Weighted clusters for a Kitaev–Heisenberg-type model on the square-octagon lattice, K = (−1, −1), J = 0.1

Spins 1/2 with Pauli matrices σ = (X, Y, Z) sit on the infinite square-octagon lattice (4.8²). Its 2D cell has eight sites (A1 to A8), and A5(0,1) is A5 shifted by (0,1) cells. Each cell's twelve bonds form two symmetry classes:
class 1, K₁ = −1: x-bonds A1–A8, A2–A5, A3–A4, A6–A7; y-bonds A1–A3, A2–A7, A4–A8, A5–A6 (making squares)
class 2, K₂ = −1: z-bonds A1–A2, A3–A5(0,1), A4–A6(1,1), A7–A8(−1,0) (making dimers)
H = Σ K σᵞᵢσᵞⱼ + J Σ σᵢ·σⱼ counts each bond once, with J = 0.1. Here γ is the bond's own axis. Bound the ground-state energy per site, e.

Bounds are rounded outwards (lower ones down, upper ones up), and a tiny safety margin can shift even round values. Unless stated otherwise, gaps and percentages come from the printed numbers.

Let k₁, k₂ be the means of ⟨σᵞσᵞ⟩ over each class and c₁, c₂ those of ⟨σ·σ⟩ over each class. Then e = −k₁ − 0.5 k₂ + 0.1 c₁ + 0.05 c₂. A symmetry that permutes the bonds' axes permutes X, Y and Z with them, by a rotation that includes time reversal if the permutation is odd. One bond is diagonal in Bell states, with levels 0.7, 1.1, −0.9, −0.9. Term by term, e ≥ −(3/2) × 0.9 = −1.3500.

Any state bounds e from above. These repeat a unit along the given cell vectors, perhaps with commuting or disjoint gates on top, so that interval arithmetic can evaluate them on the infinite lattice.
optimized unit | repeated by | e ≤
eight unentangled spins | (1,0) (0,1) | −0.55 + 10⁻⁶
eight spins with 12 commuting gates exp(−iθSᶻSᶻ), one a bond, in local axes | (1,0) (0,1) | −0.6966
one 16-site cluster | (1,1) (1,−1) | −0.7154
one 16-site cluster joined by three 4-site gates | (1,1) (1,−1) | −0.7189

For Anderson's cluster bound, spread one cell's total couplings, −8 for k₁, −4 for k₂, 0.8 for c₁ and 0.4 for c₂, over the matching terms in a cluster, to make an operator W. Averaged over its symmetry copies, ⟨W⟩ = 8e in the ground state, so e ≥ λ/8 for its lowest eigenvalue λ. The weights can be tuned, and other terms added with weights that cancel over equivalent places, since neither changes that average. These are six of 43 clusters tried with tuned weights, each the best trade-off of bound and simplicity in its size range, except III, picked as a weaker contrast:
I, A1 with its three neighbours and one further site: A1, A2, A3, A8, A4
II, A1 with its three neighbours and three further sites: A1, A2, A3, A8, A4, A5(0,1), A7(1,0)
III, an octagon: A1, A2, A5, A3(0,−1), A4(0,−1), A6(1,0), A7(1,0), A8
IV, A1 with its three neighbours and five further sites: A1, A2, A3, A8, A4, A5, A7, A5(0,1), A7(1,0)
V, A1 with its three neighbours and seven further sites: A1, A2, A3, A8, A4, A5, A7, A6, A6(1,1), A5(0,1), A7(1,0)
VI, a class-2 bond with its four neighbours and six further sites: A1, A2, A3, A5, A7, A8, A4, A6, A3(0,−1), A5(0,1), A7(1,0), A8(−1,0)

The table has certified lower bounds on e, with the number of free weights in brackets. The gap is from a row's best bound to the best trial state's energy, relative to that energy's magnitude, 0.7189.
cluster | sites | bonds by class | equal weights | tuned weights | added pair terms | added four-site terms | gap | seconds
I | 5 | 4+1 | −0.8799 | −0.8092 (2) | −0.8003 (6) | −0.7966 (10) | 11% | 0.1
II | 7 | 4+3 | −0.8032 | −0.7954 (4) | −0.7953 (19) | not run | 11% | 0.5
III | 8 | 4+4 | −0.9983 | none free | −0.9714 (1) | none free | 35% | 0.6
IV | 9 | 6+3 | −0.7909 | −0.7675 (6) | −0.7617 (29) | not run | 6.0% | 1
V | 11 | 8+4 | −0.8411 | −0.7650 (10) | −0.7598 (53) | not run | 5.7% | 26
VI | 12 | 8+5 | −0.7836 | −0.7632 (4) | −0.7587 (22) | not run | 5.5% | 7
On VI, tuned weights close 32% of the gap from −0.7836 and added pair terms 7.0%. The 7 sites of II beat the 8 of III by 0.1761.

Number the sites of VI from 1 to 12. Each row's terms share its weight evenly.
for | terms | equal weight | mean in a ground state of that W | tuned weight
k₁ | 1–3, 1–6, 2–4, 2–5 | −4 | 0.457 | −6.6
k₁ | 3–7, 4–8, 5–8, 6–7 | −4 | 0.563 | −1.4
k₂ | 1–2 | −0.8 | 0.622 | −2.4
k₂ | 3–10, 4–9, 5–12, 6–11 | −3.2 | 0.676 | −1.6
c₁ | 1–3, 1–6, 2–4, 2–5 | 0.4 | 0.179 | 0.8
c₁ | 3–7, 4–8, 5–8, 6–7 | 0.4 | 0.392 | 0
c₂ | 1–2 | 0.08 | 0.588 | 0.2
c₂ | 3–10, 4–9, 5–12, 6–11 | 0.32 | 0.619 | 0.2
Equal weights let k₁ be 0.457 on 1–3 but 0.563 on the equivalent 3–7. Tuning gives these two terms the weights −1.7 and −0.35, and both means become 0.523 in a mixture of the tuned W's lowest states. With these rounded weights, interval Cholesky factorization proves W ≥ −6.1059, so e ≥ −0.7633. The table's −0.7632 comes from a separate certificate, with the weights tuned to seven decimals.

That optimum still tells apart operators that the lattice makes equivalent. Added terms equalize the sets (a) and (b) in turn, each the best of up to four tried, using three of the 18 further free weights.
set | added terms | mean just before its turn | weight
(a) | Z₁Z₄, Z₁Z₅, Z₂Z₃, Z₂Z₆ | −0.464 | 0.41
(a) | Z₁Z₁₀, Z₁Z₁₁, Z₂Z₉, Z₂Z₁₂ | −0.522 | −0.32
(a) | Z₇Z₁₀, Z₇Z₁₁, Z₈Z₁₂, Z₈Z₉ | −0.626 | −0.09
(b) | Z₃Z₅, Z₄Z₆ | 0.414 | −0.01
(b) | Z₉Z₁₁, Z₁₀Z₁₂ | 0.975 | 0.01
The eight earlier weights are now −6.18, −1.82, −2.12, −1.88, 0.72, 0.08, 0.2, 0.2. With this rounding, W ≥ −6.0747, so e ≥ −0.7594, a gain of 0.0039. With unrounded weights, the two steps bring 87% and 13% of the gain. The table's −0.7587 comes from a separate certificate, with all 22 free weights tuned to seven decimals.

The best lower bound is the table's entry for VI with added pair terms, whose certificate isn't printed. So −0.7587 ≤ e ≤ −0.7189, which is 0.1689 to 0.2087 below the unentangled state's −0.55. Diagonalizing 16 sites with periods (1,1) (1,−1) gives an uncertified −0.7409.
uncertified mean | optimum of cluster VI | best trial state | difference × coefficient in e
k₁ | 0.5710 | 0.4468 | 0.1242
k₂ | 0.5046 | 0.6257 | −0.0606
c₁ | 0.4385 | 0.1092 | −0.0329
c₂ | 0.4172 | 0.5946 | 0.0089
The last column adds up to 0.0396, which differs from cluster VI's gap of 0.0398 owing to rounding.

Retuning cluster V, without added terms, at other values of J gives these bounds, beside its uncertified means:
J | e ≥ | k₁ | k₂ | c₁ | c₂
−0.5 | −1.4184 | 0.45 | 0.60 | 0.89 | 0.89
−0.3 | −1.1603 | 0.48 | 0.61 | 0.83 | 0.82
−0.1 | −0.9299 | 0.55 | 0.55 | 0.71 | 0.65
0.3 | −0.7041 | 0.43 | 0.57 | −0.07 | 0.20
0.5 | −0.7501 | 0.32 | 0.36 | −0.36 | −0.29
0.9 | −1.3646 | −0.48 | −0.34 | −1.59 | −1.29
Used as a trial state at another J, the original ground state has energy e + (c₁ + 0.5 c₂)(J − 0.1), which can't be below that row's bound. Since e ≤ −0.7189, J = 0.3 gives c₁ + 0.5 c₂ ≥ (−0.7041 + 0.7189)/0.2 ≥ 0.074 and J = −0.1 gives c₁ + 0.5 c₂ ≤ (−0.9299 + 0.7189)/(−0.2) ≤ 1.055.